Temple and Schur bounds for Cu₄Ni as an edge-capped square

Sites 1, 2, 3, 4 are Cu²⁺ (s = 1/2); site 5 is Ni²⁺ (s = 1). H = Σ J Sᵢ·Sⱼ over 6 bonds (model values, cm⁻¹):
J = 40 on 1–5, 2–5
J = 30 on 1–2, 2–3, 3–4
J = 25 on 1–4
Bound E(S), the lowest energy of total spin S, and find the ground state's spin.

Bounds are rounded outwards (lower ones down, upper ones up), and the squared elements w and the terms of Schur's sum are rounded up. Errors and differences come from the printed numbers.

With S(…) summing spins, H is H₀ = 30 S₁·S₂ + 40 S(1,2)·S₅ + 30 S₃·S₄ plus V = 25 S₁·S₄ + 30 S₂·S₃. If S(1,2), S(1,2,5) and S(3,4) have spins a, b and c, H₀ has Kambe's levels ε = −5 a(a+1) + 20 b(b+1) + 15 c(c+1) − 85. Piece by piece,
  25 S₁·S₄ ≥ −25×(1/2)×(1/2 + 1) = −18.75
  30 S₂·S₃ ≥ −30×(1/2)×(1/2 + 1) = −22.5
So V ≥ −18.75 − 22.5 = −41.25.

By Weyl, a sector's nth level is at least its nth ε − 41.25; ρ is this bound for n = 2. Its first Kambe state has ⟨H⟩ = η ≥ E, where each bond of V adds J × projection factors × the dot product of the groups it joins. V's squared elements w to other states follow from 6j symbols, and only nonzero ones are listed. Temple gives E ≥ η − Σw/(ρ − η) if η < ρ. The Schur complement gives E ≥ L if L < ρ and Σ w/(ε − 41.25 − L) ≤ η − L.

S = 0, 3 multiplets: (a, b, c) = (1, 0, 0) at ε = −95, (1, 1, 1) at −25, (0, 1, 1) at −15.
  η = −95 + 0 + 0 = −95, and ρ = −66.25.
  To (1, 1, 1) at −25: w = (25 − 30)²×1/8 = 3.125
  To (0, 1, 1) at −15: w = (25 + 30)²×1/16 < 189.07
  Temple: E ≥ −95 − 192.195/28.75 ≥ −101.69.
  Schur: L = −99.47 works, as 3.125/33.22 + 189.07/43.22 ≤ 0.0941 + 4.3746 = 4.4687 ≤ 4.47.

S = 1, 6 multiplets: (a, b, c) = (1, 0, 1) at ε = −65, (1, 1, 0) at −55, (0, 1, 0) at −45, (1, 1, 1) at −25, …
  η = −65 + 0 + 0 = −65, and ρ = −96.25.
  To (1, 1, 0) at −55: w = (25 − 30)²×1/24 < 1.042
  To (0, 1, 0) at −45: w = (25 + 30)²×1/48 < 63.03
  To (1, 1, 1) at −25: w = (25 + 30)²×1/12 < 252.1
  To (0, 1, 1) at −15: w = (25 − 30)²×1/24 < 1.042
  Temple fails, as η ≥ ρ.
  Schur: L = −96.32 works, as 1.042/0.07 + 63.03/10.07 + 252.1/30.07 + 1.042/40.07 ≤ 14.886 + 6.26 + 8.384 + 0.027 = 29.557 ≤ 31.32.

S = 2, 4 multiplets: (a, b, c) = (1, 1, 1) at ε = −25, (0, 1, 1) at −15, (1, 2, 0) at 25, (1, 2, 1) at 55.
  η = −25 + 25×(1/4)×(1/2) + 30×(1/4)×(1/2) = −18.125, and ρ = −56.25.
  To (0, 1, 1) at −15: w = (25 − 30)²×1/32 < 0.7813
  To (1, 2, 0) at 25: w = (25 − 30)²×1/32 < 0.7813
  To (1, 2, 1) at 55: w = (25 + 30)²×3/64 < 141.8
  Temple fails, as η ≥ ρ.
  Schur: L = −56.28 works, as 0.7813/0.03 + 0.7813/40.03 + 141.8/70.03 ≤ 26.044 + 0.02 + 2.025 = 28.089 ≤ 38.155.

Diagonalization certifies −97.368 ≤ E(0) ≤ −97.367. Errors from that upper end, relative to η − E ≈ −95 + 97.367 = 2.367, with Schur and Ritz keeping the lowest Kambe states exactly:
  Weyl: ≥ −136.25 (1643%)
  Temple: ≥ −101.69 (183%)
  1 state: ≥ −99.47 (89%), ≤ −95 (100%)
  2 states: ≥ −99.47 (89%), ≤ −95.05 (97.9%)
With the true second level, about −38.760, in place of ρ, Temple's formula would give −95 − 192.195/56.24 ≈ −98.42, an error of 44%.

For other spins Weyl gives E(3) ≥ 13.75 from (1, 2, 1). So S = 0 is lowest, by between −96.32 + 97.367 = 1.047 and −65 + 97.368 = 32.368 cm⁻¹.